6 + 10 unequal charges on the sphere S² with the long-range repulsion −r

16 classical particles lie on the unit sphere in ℝ³: 6 of kind A with charge q = 1 and 10 of kind B with charge q = 2. A pair at chord distance r has the energy qq′ times −r. Enclose the lowest total energy E₀.

Bounds are rounded outwards (lower ones down, upper ones up). Unless stated otherwise, gaps come from the printed bounds.

With t = x·y = 1 − r²/2, two unit charges have f(t) = −(2 − 2t)^(1/2). The zonal polynomials of S² are P₁ = t, P₂ = (3t² − 1)/2, P₃ = (5t³ − 3t)/2, P₄ = (35t⁴ − 30t² + 3)/8, … By the addition theorem, Σ_ij z_i z_j P_k(t_ij) ≥ 0 for any weights z.

First take z = q. Then any h = Σ c_k P_k ≤ f with c₁, c₂, … ≥ 0 gives E₀ ≥ [676c₀ − 46h(1)]/2, as Σq = 26 and Σq² = 46. That is the Delsarte–Yudin problem for M = 338/23 ≈ 14.696 equal particles. If their low multipoles vanished, a particle's partners would have Σ t^j = M⟨t^j⟩ − 1, with the uniform average ⟨t^j⟩, that is −1, 3.8986, −1, 1.9391, −1, 1.0994, … The best h of degree m touches f at the nodes t of their Gauss or Radau rule, with weights w, and proves 23 Σ w f. The table uses the unrounded t and w.
m | t (w) | f(t) | lower bound
1 | −0.073 (13.7) | −1.465 | −461.5
2 | −1 (3.36), 0.228 (10.34) | −2.000, −1.242 | −449.89
3 | −0.622 (6.58), 0.435 (7.11) | −1.801, −1.063 | −446.569
4 | −1 (1.39), −0.389 (6.57), 0.513 (5.74) | −2.000, −1.667, −0.9864 | −445.911
5 | −0.841 (2.95), −0.230 (5.64), 0.544 (5.11) | −1.919, −1.569, −0.9547 | −445.770

A single h touches f at the same t for all pairs, whatever their charges. Instead give pairs of the kinds a and b their own h_ab = c_ab + Σ G_k[a, b] P_k ≤ f. If the matrices G_k are positive semidefinite, each multipole term T_k = ½ Σ_ij q_i q_j G_k[a_i, a_j] P_k(t_ij) is nonnegative, and E is a constant plus Σ_pairs qq′(f − h_ab) + Σ T_k. A certificate of degree 4, checked in interval arithmetic, is
h_AA = −1.34191 + 0.7831 P₁ + 0.1642 P₂ + 0.0594 P₃ + 0.0202 P₄
h_AB = −1.34292 + 0.7764 P₁ + 0.1561 P₂ + 0.0505 P₃ + 0.0137 P₄
h_BB = −1.34485 + 0.7698 P₁ + 0.1484 P₂ + 0.0433 P₃ + 0.0094 P₄
The G_k pass an exact positivity test, with determinants 3.3×10⁻⁵, 7.0×10⁻⁸, 2.2×10⁻⁵, 2.2×10⁻⁶. The constant is qq′c_ab for each pair, less ½q² Σ_k G_k[a, a] for each particle:
E₀ ≥ 15 × (−1.34191) + 120 × (−1.34292) + 180 × (−1.34485) − 3 × 1.0269 − 20 × 0.9709 = −445.85075.

Semidefinite programs give the best certificates. The middle columns are the dual optimum's nearest shell with at least 0.05 partners, as t (partners), and are uncertified.
degree | A around A | A around B | B around B | lower bound | seconds
1 | −0.006 (5) | −0.049 (6) | −0.094 (9) | −461.5 | 0.06
2 | 0.324 (4.47) | 0.262 (4.29) | 0.196 (6.93) | −449.85 | 0.1
4 | 0.665 (3.59) | 0.56 (1.85) | 0.457 (4.34) | −445.842 | 0.1
5 | 0.74 (2.56) | 0.599 (1.66) | 0.472 (4.05) | −445.6760 | 0.2
6 | 0.75 (2.25) | 0.607 (1.69) | 0.469 (4.05) | −445.6672 | 0.3
10 | 0.74 (3.45) | 0.613 (1.05) | 0.482 (4.27) | −445.6527 | 0.5
18 | 0.742 (3.4) | 0.612 (1.06) | 0.482 (4.27) | −445.6525 | 0.7

The best of 800 numerical descents (point group C2) has its nearest pairs in these ranges (up to four in a row).
pairs | t (partners) | energy of all such pairs
A around A | 0.78 to 0.7 (3), 0.37 (0.67), 0.13 to 0.12 (1), −0.26 (0.33) | −14.1962
A around B | 0.69 to 0.64 (0.8), 0.53 (0.2), 0.47 (0.2), 0.21 to 0.12 (0.6) | −178.9842
B around B | 0.52 to 0.42 (4.2), −0.33 to −0.45 (3.4), −0.56 (0.4), −0.68 (0.2) | −252.4500
So −445.6525 ≤ E₀ ≤ −445.6304. Relative to the correlation energy (the 25.63 saved over random positions), the gap is 0.54% with a single h of degree 5, and with matrices 62% at degree 1, 16% at 2, 0.83% at 4, 0.18% at 5, 0.14% at 6, 0.087% at 10 and 0.086% at 18.

From unrounded values, the last gap comes from f − h on AB pairs (27%), T₆ (16%), f − h on BB pairs (13%), T₇ (13%) and other terms, each no larger (31% in all). In the degree-18 certificate, the top eigenvectors of G₁, G₂, …, times the charges, weight a B 1.98, 1.86, 1.64, 1.29, 0.79 times as much as an A, against the charge ratio 2.